Temple and Lehmann bounds for a Coulomb-plus-two-thirds-power potential for strangeonium in the s wave

In the continuum in three dimensions, H = −2∇² + V(r), in GeV and GeV⁻¹, for two quarks of mass 0.5, with V(r) = −0.4/r + 0.4r^(2/3). Bound the lowest level E with ℓ = 0, using N-term polynomials in r times r e^(−0.4r) or in r² times r e^(−0.06r²) as reduced radial functions. Errors are relative to the kinetic energy.

Bounds are rounded outwards (lower ones down, upper ones up), and Temple's parameter ρ is rounded down. Errors and the gap come from the printed numbers.

Temple's bound, E ≥ ⟨H⟩ − σ²/(ρ − ⟨H⟩) with σ² = ⟨H²⟩ − ⟨H⟩², follows from (H − E)(H − ρ) ≥ 0. It needs a ρ above ⟨H⟩ and no higher than the rest of this sector's spectrum. Interval arithmetic shows V ≥ 2.0234 − 0.00755712/sinh²(0.16r) − 1.77551872 sech²(0.16r). That Pöschl–Teller potential, a constant plus 2[α²s(s − 1)/sinh²(αr) − α²b(b + 1) sech²(αr)] with α = 0.16, s = 0.82 and b = 5.41, adds 2[−α²(b − s − 2n)²] to that constant for n nodes. It therefore has its second level at 2.0234 + 2[−(0.16·2.59)²] ≈ 1.6799, so take ρ = 1.67. For reference, node counting gives 1.0525047 < E < 1.0525048, with a kinetic energy near 0.367. The tables give the N-term Ritz upper bound, that state's variance and Temple bound, and Lehmann's lower bound. Brackets give errors from the middle of the node count's interval.

For u = r e^(−0.4r), Hu/u = 1.2/r − 0.32 + 0.4r^(2/3). ⟨1/r⟩ = 2/5 = 0.4 and ⟨r^(2/3)⟩ ≈ 2.3278736, so ⟨H⟩ ≈ 1.0911494. The square is 1.44/r² − 0.768/r + 0.96/r^(1/3) + 0.1024 − 0.256r^(2/3) + 0.16r^(4/3), so ⟨H²⟩ ≈ 0.460800 − 0.307200 + 0.670428 + 0.102400 − 0.595936 + 0.997560 ≈ 1.328052 and σ² ≈ 0.137445. Temple subtracts 0.137445/0.578851 ≈ 0.2374.
With u normalized and ru added, the matrices of 1, H and H² are S ≈ [[1, 3.75], [3.75, 18.75]], H ≈ [[1.09115, 4.26777], [4.26777, 25.3953]] and G ≈ [[1.32805, 4.7033], [4.7033, 38.3003]]. From the unrounded entries, Ritz's equation is λ² − 2.95384λ + 2.02586 ≈ 0. Lehmann's bound, the best Temple bound in the span, is the root below ρ of det(G − ρH − λ(H − ρS)), here λ² − 7.88547λ + 6.94165 ≈ 0.
N | Ritz | its σ² | its Temple bound | Lehmann
1 | 1.0912 (11%) | 0.1374 | 0.853 (54%) | 0.853 (54%)
2 | 1.083 (8.3%) | 0.2177 | 0.712 (93%) | 1.009 (12%)
3 | 1.065 (3.4%) | 0.0569 | 0.970 (22%) | 1.0467 (1.6%)
4 | 1.05396 (0.40%) | 0.00294 | 1.0491 (0.93%) | 1.0510 (0.41%)
6 | 1.05272 (0.059%) | 0.00381 | 1.0465 (1.6%) | 1.05165 (0.23%)
8 | 1.052518 (0.0036%) | 0.0000609 | 1.052419 (0.023%) | 1.052460 (0.012%)
At N = 8 (0.1 s), the Ritz state's innermost 1% of probability carries 37% of σ², and its outermost 1% carries 43%. The node count's ρ = 1.734 would take Lehmann's bound to 1.052488 (0.0046%).

For u = r e^(−0.06r²), Hu/u = −0.4/r + 0.72 + 0.4r^(2/3) − 0.0288r². ⟨1/r⟩ = 0.4√3/√π ≈ 0.3908820, ⟨r^(2/3)⟩ ≈ 2.151916 and ⟨r²⟩ = 25/2 = 12.5, so ⟨H⟩ ≈ 1.064414. The square is 0.16/r² − 0.576/r − 0.32/r^(1/3) + 0.5184 + 0.576r^(2/3) + 0.02304r + 0.16r^(4/3) − 0.041472r² − 0.02304r^(8/3) + 0.00082944r⁴, so ⟨H²⟩ ≈ 0.03840 − 0.22515 − 0.22645 + 0.51840 + 1.23950 + 0.07505 + 0.80319 − 0.51840 − 0.75747 + 0.21600 ≈ 1.16307 and σ² ≈ 0.03009. Temple subtracts 0.03009/0.6056 ≈ 0.04969.
Adding r²u gives S ≈ [[1, 12.5], [12.5, 260.417]], H ≈ [[1.06441, 13.3477], [13.3477, 357.535]] and G ≈ [[1.16307, 14.5933], [14.5933, 537.94]]. From the unrounded entries, Ritz's equation is λ² − 2.88993λ + 1.94309 ≈ 0. Lehmann's is λ² − 3.31485λ + 2.33435 ≈ 0.
N | Ritz | its σ² | its Temple bound | Lehmann
1 | 1.0645 (3.3%) | 0.0301 | 1.014 (10%) | 1.014 (10%)
2 | 1.0644 (3.2%) | 0.0301 | 1.014 (10%) | 1.015 (10%)
3 | 1.0555 (0.82%) | 0.01753 | 1.026 (7.2%) | 1.032 (5.6%)
4 | 1.0548 (0.63%) | 0.0158 | 1.029 (6.4%) | 1.032 (5.6%)
6 | 1.05348 (0.27%) | 0.0116 | 1.034 (5.0%) | 1.037 (4.2%)
8 | 1.05307 (0.15%) | 0.00956 | 1.037 (4.2%) | 1.039 (3.7%)
At N = 8 (0.1 s), the Ritz state's innermost 1% of probability carries 77% of σ², and its outermost 1% carries 2%.

With ρ = 1.67, the tables give at best 1.052460 ≤ E ≤ 1.052518, a gap of 0.016%.